Lehmann's bounds on three ¹Σ⁺ levels of CH₂⁶⁺ (line with spacings R and 3R/2, R = 1 bohr)

Two electrons move in the continuum around fixed nuclei: H(1), C and H(2) lie on a line in that order, with spacings R and 3R/2, where R = 1. In atomic units Ĥ = h₁ + h₂ + 1/r₁₂, with h = −∇²/2 − 1/r_H(1) − 6/r_C − 1/r_H(2). Energies omit the nuclear repulsion, 6/1 + 6/1.5 + 1/2.5 = 10.4. The point group is C∞v, of whose rotations about the z axis only multiples of 45° are used to sort the states. In the sector ¹Σ⁺ (totally symmetric), the levels are E₀ ≤ E₁ ≤ …, with each multiplet counted once. Enclose the lowest few together.

Energy bounds are rounded outwards (lower ones and ρ down, upper ones up), and certified gaps are rounded up. Heights above E₀ and their percentages come from the printed bounds.

The states of h below −2.7 are counted by the eigenvalues above 1 of its Birman–Schwinger kernel. Expanding that in 1518 Sturmians, with a bound on the rest, shows that eigenvalue number 15 is at most 0.911, so there are only 14: 6×σ + 3×π + δ. Gaussian orbitals |i⟩ approximate those, and 5×σ + 3×π + δ more, marked °, allow for correlation. Bounds on their residuals prove h ≥ Σ eᵢ|i⟩⟨i| − 2.7(1 − P), where P projects on all 27. These are the main ones used below, with their radius about the centre of charge, their mean inverse distance from each kind of centre (which shows where they sit) and their e:

orbital | √⟨r²⟩ | ⟨1/r_H(1)⟩ | ⟨1/r_C⟩ | ⟨1/r_H(2)⟩ | e
1σ | 0.296 | 1.00 | 6.00 | 0.67 | −19.669
2σ | 0.950 | 1.64 | 1.51 | 0.55 | −6.557
3σ | 1.01 | 0.68 | 1.50 | 0.94 | −6.051
4σ | 1.5 | 0.76 | 0.84 | 1.22 | −3.778
5σ | 1.8 | 0.94 | 0.89 | 0.63 | −3.336
6σ | 2.1 | 0.62 | 0.76 | 0.46 | −3.010
7σ° | 1.3 | 1.67 | 1.12 | 0.74 | −1.363

Without repulsion a configuration has its bare energy, the sum of its e. A state with an electron outside P is only known to lie above −19.669 − 2.7 = −22.369, a ceiling on every bound from these orbitals. Bazley's projection restores part of the repulsion: by Cauchy–Schwarz, 1/r₁₂ is at least the operator that is (Q r₁₂ Q)⁻¹ on a set Q of configurations and 0 elsewhere, so that replacement lowers every level.

Alone in Q, a configuration is lifted by 1/⟨r₁₂⟩, which is less than its true ⟨1/r₁₂⟩, while the others stay at their bare energies. The lowest few are:

sector | configuration | bare | ⟨r₁₂⟩ | bare + 1/⟨r₁₂⟩ | ⟨1/r₁₂⟩
¹Σ⁺ | (1σ)² | −19.669 − 19.669 = −39.338 | 0.3646 | −36.60 | 3.75
¹Σ⁺ | 1σ 2σ | −19.669 − 6.557 = −26.226 | 0.8653 | −25.07 | 1.53
¹Σ⁺ | 1σ 3σ | −19.669 − 6.051 = −25.720 | 0.9895 | −24.71 | 1.43
¹Σ⁺ | 1σ 4σ | −19.669 − 3.778 = −23.447 | 1.476 | −22.77 | 0.828
¹Σ⁺ | 1σ 5σ | −19.669 − 3.336 = −23.005 | 1.624 | −22.39 | 0.907
¹Σ⁺ | 1σ 6σ | −19.669 − 3.010 = −22.679 | 1.979 | −22.17 | 0.718
¹Σ⁺ | 1σ 7σ° | −19.669 − 1.363 = −21.032 | 1.200 | −20.20 | 1.12

That projection supplies a ρ ≤ Eₙ. Take the lowest n Ritz functions ψ of K correlated Gaussians, with upper bounds λ and residuals r = (Ĥ − λ)ψ. If their matrix of (Ĥ − x)(Ĥ − ρ) has k negative eigenvalues, then at least k levels lie between x and ρ, so Eₙ₋ₖ > x. That is Lehmann's bound. Even with half its kinetic energy, h is certified to stay above −40. So with T the electrons' kinetic energy and any s > 0, Ĥ + c ≥ (T + s)/2 for c = 80 + s/2. Dividing the product by Ĥ + c gives a weighted bound, in which (ρ + c)μ takes the place of ‖r‖² when x is near λ, for a certified μ ≥ 2⟨r|(T + s)⁻¹|r⟩. For comparison, "one by one" estimates the gap from applying that to single functions from the top down, each taking as its ρ the better of the result for the level above and Bazley's bound on it.

¹Σ⁺ has 11·12/2 (σ⊗σ) + 6·7/2 (π⊗π) + 2·3/2 (δ⊗δ) = 90 configurations. With Q made from the lowest orbitals:

orbitals | size of Q | E₀ ≥ | E₁ ≥ | E₂ ≥ | E₃ ≥
1 | 1 | −36.596 | −26.226 | −25.720 | −23.447
2 | 3 | −36.575 | −25.720 | −25.058 | −23.447
3 | 6 | −36.512 | −25.059 | −24.667 | −23.447
5 | 7 | −36.507 | −25.057 | −24.662 | −23.447
7 | 16 | −36.497 | −25.015 | −24.631 | −22.746
14 | 28 | −36.472 | −24.996 | −24.603 | −22.746
19 | 56 | −36.363 | −24.929 | −24.537 | −22.703
27 | 90 | −36.015 | −24.852 | −24.453 | −22.668

Take n = 3, ρ = −22.668, s = 20 and c = 90. In brackets is each Ritz value's gap to its weighted lower bound, with both rounded outwards:

K | λ₀ | λ₁ | λ₂ | seconds
12 | −35.676 (0.895) | −24.541 (11.805) | −24.198 (11.667) | 0.7
24 | −35.729 (0.168) | −24.761 (2.860) | −24.361 (2.266) | 1.3
48 | −35.740 (0.024) | −24.802 (0.368) | −24.404 (0.352) | 3.2
96 | −35.7416 (0.0028) | −24.807 (0.034) | −24.409 (0.040) | 9.3
192 | −35.74177 (0.00032) | −24.8076 (0.0043) | −24.4094 (0.0049) | 30
384 | −35.741798 (0.000039) | −24.80772 (0.00057) | −24.40949 (0.00068) | 120

At K = 384, the certified gaps compare with the estimates from the matrix's diagonal alone:

level | ‖r‖²/(ρ − λ) | unweighted gap | μ(ρ + c)/(ρ − λ) | weighted gap | one by one
E₀ | 6.60/13.073798 ≈ 0.50 | 0.51 | 7.49×10⁻⁶·67.332/13.073798 ≈ 3.9×10⁻⁵ | 0.000039 | 4.5×10⁻⁵
E₁ | 6.55/2.13972 ≈ 3.1 | 3.7 | 1.76×10⁻⁵·67.332/2.13972 ≈ 0.00055 | 0.00057 | 0.0029
E₂ | 7.09/1.74149 ≈ 4.1 | 3.5 | 1.74×10⁻⁵·67.332/1.74149 ≈ 0.00067 | 0.00068 | 0.00067

level | leading configurations (uncertified) | best enclosure | height above E₀
E₀ | (1σ)² 99% | [−35.741837, −35.741798] | —
E₁ | 1σ 2σ 97% | [−24.80829, −24.80772] | [10.933508, 10.934117] (±0.0028%)
E₂ | 1σ 3σ 95% | [−24.41017, −24.40949] | [11.331628, 11.332347] (±0.0032%)